The head of the 3 ← 0 band of ²⁷Al¹²⁷I

For the ¹Σ⁺ state of ²⁷Al¹²⁷I, let ρ = r/(2.556 Å) > 0 be the scaled bond length and z = 1 − 1/ρ. At rotational quantum number J, in cm⁻¹,

H_J = 0.116(−d²/dρ² + J(J + 1)/ρ²) + V, V = 217700z² − 238000z³ − 87000z⁴ − 448000z⁵ + 7900000z⁶.

The constant B = 0.116 belongs to the reduced mass 22.251 u. V was fitted to CCSD(T)/def2-TZVPP energies from 2.32 to 2.96 Å (rms error 0.7 cm⁻¹ about its unrounded minimum) and made to keep a single well outside that range; the rounded numbers define H_J.

Its eigenvalues are E(v, J), v = 0, 1, …. The R branch has lines R(J) = E(3, J + 1) − E(0, J). Find a J at which they stop rising and turn back, and prove it. All claims are about this model, not about experiment.

Bounds, including derived ones, are rounded outwards (lower ones down, upper ones up). Widths come from the rounded bounds, not all of which are printed.

An uncertified grid solution has rotational constants B₀ = 0.115733 and B₃ = 0.114130. With m = J + 1 the lines are then near 941.05 + 0.229863m − 0.001603m², highest at J ≈ 70.7. The centrifugal term −4Dm³, with D = 0.116²/217700 = 6.18×10⁻⁸, moves this to 69.55, and the grid's own lines peak at J = 70. A proof needs opposite signs for

R(70) − R(69) = E(3, 71) − E(3, 70) − E(0, 70) + E(0, 69),
R(71) − R(70) = E(3, 72) − E(3, 71) − E(0, 71) + E(0, 70).

Upper bounds alone decide neither. Sharp lower bounds up to v = 3 need a rough one on v = 4. Sturm's theorem gives V ≥ 174800z² on z < 1. This Kratzer potential has the exact levels 174800·(1 − g/n²), with g = 174800/0.116 = 1506896.55 and n = v + ½ + √(g + (J + ½)²). Hence E(4, 69) ≥ 1826.9 (n = 1234.022998), E(4, 70) ≥ 1842.9 (n = 1234.079929), E(4, 71) ≥ 1859.1 (n = 1234.137671) and E(4, 72) ≥ 1875.5 (n = 1234.196223).

At J = 71, the 4 functions ρ^(1357 + k) exp(−1346ρ), k = 0, 1, 2, 3, have Ritz values θ = 748.6811, 1061.7563, 1372.8071, 1681.8914, rounded up. The residuals (H − θᵢ)φᵢ of the Ritz vectors have the Gram matrix

G ≈ [1.68736, −10.5441, 0.531982, 1.12076; −10.5441, 66.9234, −15.4542, 3.75555; 0.531982, −15.4542, 172.015, −44.0753; 1.12076, 3.75555, −44.0753, 336.771].

The distances to 1859.1 are d = 1110.42, 797.344, 486.293, 177.209. Lehmann's lower bounds are the eigenvalues of the matrix form of Temple's formula,

θᵢδᵢⱼ − Gᵢⱼ/√(dᵢdⱼ) ≈ [748.6795, 0.0112, −0.0007, −0.0025; 0.0112, 1061.6723, 0.0248, −0.0100; −0.0007, 0.0248, 1372.4534, 0.1501; −0.0025, −0.0100, 0.1501, 1679.9910],

namely E(0, 71) ≥ 748.6795, E(1, 71) ≥ 1061.6722, E(2, 71) ≥ 1372.4532 and E(3, 71) ≥ 1679.9910.

The table's first two rows take their upper bounds from ρ^1357 to ρ^1360, times exp(−1346ρ), and each later row adds one power at either end. Widths of enclosures are relative to 2B = 0.232, the spacing of lines near the band's origin. Bounds that are not printed are kept to 7 decimals. Lehmann's times leave out optimizing the Kratzer potential and the exponents.

lower bounds | width of E(0, 71) | width of E(3, 71) | R(70) − R(69) | R(71) − R(70) | time
Kratzer | 6930% | 44600% | [−120, 120] | [−120, 120] | 300 ms
Lehmann, 4 functions | 0.69% | 819% | [−2.0, 2.0] | [−2.0, 2.0] | 30 ms
Lehmann, 6 functions | 0.0016% | 804% | [−1.9, 1.9] | [−1.9, 1.9] | 30 ms
Lehmann, 8 functions | 4.3×10⁻⁵% | 1.0% | [−0.0023, 0.0024] | [−0.0057, −0.0009] | 30 ms
Lehmann, 10 functions | 4.3×10⁻⁵% | 0.0091% | [0.000025, 0.000065] | [−0.003291, −0.003245] | 40 ms
Lehmann, 12 functions | 4.3×10⁻⁵% | 0.00056% | [0.0000448, 0.0000477] | [−0.0032679, −0.0032651] | 40 ms
Lehmann, 14 functions | 4.3×10⁻⁵% | 4.3×10⁻⁵% | [0.0000461, 0.0000465] | [−0.0032667, −0.0032663] | 50 ms

Both signs are first decided with 10 functions. The last row gives

J | E(0, J) | E(3, J + 1) | R(J)
69 | [716.2162778, 716.2162779] | [1665.4143806, 1665.4143807] | [949.1981027, 949.1981029]
70 | [732.3340992, 732.3340993] | [1681.5322483, 1681.5322484] | [949.1981490, 949.1981492]
71 | [748.6796968, 748.6796969] | [1697.8745794, 1697.8745795] | [949.1948825, 949.1948827]

So the R branch of ²⁷Al¹²⁷I turns back at J = 70, about 8.15 cm⁻¹ above the band's origin. The rigid estimate 70.7 is 1 line too late, and the corrected one, 69.55, names the right line.

Gaps and ratios use the printed bounds unless stated. Intermediate decimals and uncertified values are each rounded from full precision, but the formula for the lines and both estimates of J use the printed constants.